Is there a gap in a qutrit chain with the moves 02 ↔ 11 ↔ 20 and 12 ↔ 21?

Each site of an infinite chain has the states |0⟩, |1⟩, |2⟩, and H = Σhᵢ, where hᵢ acts on 2 consecutive sites as P₁ + P₂ + 2P₃, with orthogonal projectors on
P₁: |02⟩ − 3|11⟩ + 2|20⟩
P₂: 2|12⟩ − |21⟩
P₃: the span of |01⟩, |10⟩, |22⟩
Bound Δ, the infimum of the positive spectrum over all finite defects and domain walls between zero-energy states.

All bounds are rounded outwards (lower ones down, upper ones up). The percentage width comes from the printed bounds, as does the percentage after “at least”, which is rounded down.

The moves conserve the count N(1) + 2N(2). Up to period 3, the repeating pattern on which no term acts is 0.

Upper bounds. H maps a finite defect in such patterns only to other shapes and positions of it, and any positive level among these is at least Δ (z is the Bloch phase per step, tried at ±1). A search of hundreds of defects for low levels gave these examples:
- …000 1 000… cannot move. On it H = 4.
- …000 2 000… and …000 11 000… form a closed class, which travels in steps of 1. On it 14H = [[5+2z+2z⁻¹,−3−6z⁻¹], [−3−6z,65]]. At z = −1 the lowest level is (33 − √1033)/14 ≤ 0.0614060.

On 3 sites, h₁+h₂ splits the strings on which it acts into connected classes:
001 (and 1 more with this spectrum): 2
002 011 020 110 200: [[1,−3,2,0,0], [−3,37,−6,0,0], [2,−6,5,−3,2], [0,0,−3,37,−6], [0,0,2,−6,4]]/14, characteristic polynomial x(7x² − 20x + 3)(7x² − 22x + 7), eigenvalues 0, (10 − √79)/7, (11 − 6√2)/7, (10 + √79)/7, (11 + 6√2)/7
010 (and 2 more with this spectrum): 4
012 021 102 111 120 201 210: [[196,−28,0,0,0,0,0], [−28,19,0,−15,0,10,0], [0,0,145,−15,10,0,0], [0,−15,−15,90,−30,−30,0], [0,0,10,−30,76,0,−28], [0,10,0,−30,0,160,0], [0,0,0,0,−28,0,154]]/70, eigenvalues 0.159, 0.662, 1.35, 2.11, …
022 112 121 202 211 220: [[145,−15,0,10,0,0], [−15,101,−28,−30,0,0], [0,−28,70,0,−28,0], [10,−30,0,25,−15,10], [0,0,−28,−15,59,−30], [0,0,0,10,−30,160]]/70, characteristic polynomial 2450x⁶ − 19600x⁵ + 59933x⁴ − 86948x³ + 59822x² − 16473x + 882, eigenvalues 0.0693, 0.542, 1.05, 1.70, …
122 212 221: [[14,−2,0], [−2,5,−2], [0,−2,11]]/5, characteristic polynomial 25x³ − 150x² + 271x − 134, eigenvalues 0.805, 2.30, 2.90

Lower bounds. Let εₘ be the least nonzero level of m consecutive terms with open ends. Terms more than 1 apart commute, so their products are ≥ 0, and ‖h‖ ≤ 2. Squaring the block and adding its translates, as Knabe did, then gives Δ ≥ (mεₘ − 2)/(m − 1), which no length below makes positive. More flexibly, a semidefinite program makes Σᵢⱼhᵢhⱼ/(m − |i − j|) − γΣhᵢ/m + Y⊗1 − 1⊗Y ≥ 0 on the block, where Y acts on the excited states of m − 1 terms, within each class of strings that they connect. Over all translates Y cancels and only distant products are missing, so H² ≥ γH and Δ ≥ γ.
m | largest matrix | εₘ ≥ | in the class of | unknowns in Y | γ | seconds
2 | 7 | 0.0693 | 022 | 5 | fails (≈ −0.84) | 0.02
3 | 19 | 0.1234 | 0002 | 70 | 0.0614058 | 0.06
4 | 51 | 0.1036 | 00002 | – | not run | 0.01
5 | 141 | 0.0918 | 000002 | – | not run | 0.05

What mattered at m = 3. Each version of that inequality is limited by a worst block state (uncertified), whose products at distance 0, 1, … add up to about the best γ, in units of its energy. With Y = 0 it has 29, 42, 29% of its energy on successive terms, whereas Y forces equal shares.
version | % of its energy in the leading parts of h | products by distance | γ
Y = 0 | P₁: 69, P₃: 31 | 1.308, −1.728, 0.058 | none
no products beyond distance 1 | P₁: 69, P₃: 31 | 1.314, −1.684 | none
full | P₁: 86, P₃: 14 | 1.1422, −1.3652, 0.2844 | 0.0614058

So 0.0614058 ≤ Δ ≤ 0.0614060, a width of under 0.001% of the upper bound. The level ε₅ exceeds Δ by at least 49%.